Charge transfer with five strictly correlated electrons on 9 sites of a body-centred cubic lattice

A finite lattice model has five electrons, at most one per site. With coordinates in units of 1/√3, the sites are A (2,1,0), B (0,3,0), C (1,0,1), D (1,2,1), E (2,1,2), F (0,3,2), G (2,3,2), H (4,3,2), J (1,4,3). The softened Coulomb pair energy 120/(r + 1) is rounded to w = 60, 56, 46, 41, 40, 36, 34, 34 at squared distances r² = 1, 4/3, 8/3, 11/3, 4, 16/3, 19/3, 20/3. For 0 ≤ x ≤ 0.9 the mean occupations are ρ = A 0.6, B 0.8, C 0.4, D 0.6, E 0.4, F 0.1 + x, G 1 − x, H 0.6, J 0.5. A plan is a mixture of configurations (lists of occupied sites) with these means, and V(x) is the least mean repulsion of any plan.

The pair energies are
   B  C  D  E  F  G  H  J
A 46 60 60 56 40 46 40 34
B    41 60 40 56 46 34 41
C       56 60 41 41 34 34
D          60 60 60 41 46
E             46 56 46 41
F                56 36 60
G                   56 60
H                      41

Lower bounds. For a potential u on the sites, let c be the least of repulsion minus summed u over the 126 configurations. Averaging over a plan gives V(x) ≥ c + Σ u_i ρ_i(x), a line of slope u_F − u_G. Each u below is optimal at the stated x, and a configuration that attains c is in brackets.
1. At x = 0, u = (25, 10, 10, 55, 27, 21, 51, 0, 10) has c = 449 − 106 = 343 (ABCGJ) and Σuρ = 128.9 − 30x, so V ≥ 471.9 − 30x.
2. At x = 0.9, u = (32, 30, 23, 66, 38, 51, 48, 0, 20) has c = 473 − 184 = 289 (ABCFG) and Σuρ = 170.3 + 3x, so V ≥ 459.3 + 3x.
3. Lines 1 and 2 cross at x ≈ 0.38, where u = (30, 21, 15, 60, 32, 32, 51, 0, 10) has c = 449 − 127 = 322 (ABCGJ) and Σuρ = 148.8 − 19x, so V ≥ 470.8 − 19x.
4. Lines 2 and 3 cross at x ≈ 0.52, where u = (32, 26, 18, 66, 33, 42, 48, 0, 11) has c = 473 − 166 = 307 (ABCFG) and Σuρ = 157.7 − 6x, so V ≥ 464.7 − 6x.
5. Lines 3 and 4 cross at x ≈ 0.47, where u = (30, 21, 15, 60, 32, 36, 51, 0, 14) has c = 449 − 131 = 318 (ABCGJ) and Σuρ = 151.2 − 15x, so V ≥ 469.2 − 15x.

Upper bounds. At both ends, and wherever the highest line changes, a plan attains it:
x = 0: 0.4 ABEGJ + 0.4 BCDGH + 0.1 ADFGH + 0.1 ADGHJ costs 0.4·466 + 0.4·469 + 0.1·495 + 0.1·484 = 471.9.
Lines 1 and 3, x = 1.1/11 = 0.1: 0.4 ABEGJ + 0.3 BCDGH + 0.2 ADFGH + 0.1 BCDHJ costs 0.4·466 + 0.3·469 + 0.2·495 + 0.1·428 = 468.9.
Lines 3 and 5, x = 1.6/4 = 0.4: 0.4 BCDHJ + 0.3 ABEFG + 0.2 ADFGH + 0.1 ABEGJ costs 0.4·428 + 0.3·488 + 0.2·495 + 0.1·466 = 463.2.
Lines 5 and 4, x = 4.5/9 = 0.5: 0.4 ABEFG + 0.4 BCDHJ + 0.1 ADFGH + 0.1 ADFHJ costs 0.4·488 + 0.4·428 + 0.1·495 + 0.1·458 = 461.7.
Lines 4 and 2, x = 5.4/9 = 0.6: 0.4 ABEFG + 0.3 BCDHJ + 0.2 ADFHJ + 0.1 BCDFH costs 0.4·488 + 0.3·428 + 0.2·458 + 0.1·459 = 461.1.
x = 0.9: 0.4 BCDFH + 0.3 ABEFJ + 0.2 ADFHJ + 0.1 ABEFG costs 0.4·459 + 0.3·460 + 0.2·458 + 0.1·488 = 462.
Mixing neighbouring plans attains it in between, so V is exact throughout. Its greatest sag below its end-to-end chord is 4.7, and relative to that the largest gap was 66% with 2 lines, 15% with 3 and 5.9% with 4.

At a kink two potentials are optimal, so their difference stops a combination of counts n from fluctuating:
x | slope | in every optimal plan
0.1 | −30 → −19 | 6n(BF) − 5n(GHJ) = −4
0.4 | −19 → −15 | n(FJ) = 1
0.5 | −15 → −6 | 9n(DF) + 8n(B) + 6n(C) + 5n(A) + 4n(E) + 3n(H) = 26, and also n(GJ) = 1
0.6 | −6 → 3 | 9n(FJ) + 5n(CE) + 4n(B) = 18, and also n(BFJ) = 2
For any bias b between −30 and −19, V(x) − bx is least at x = 0.1.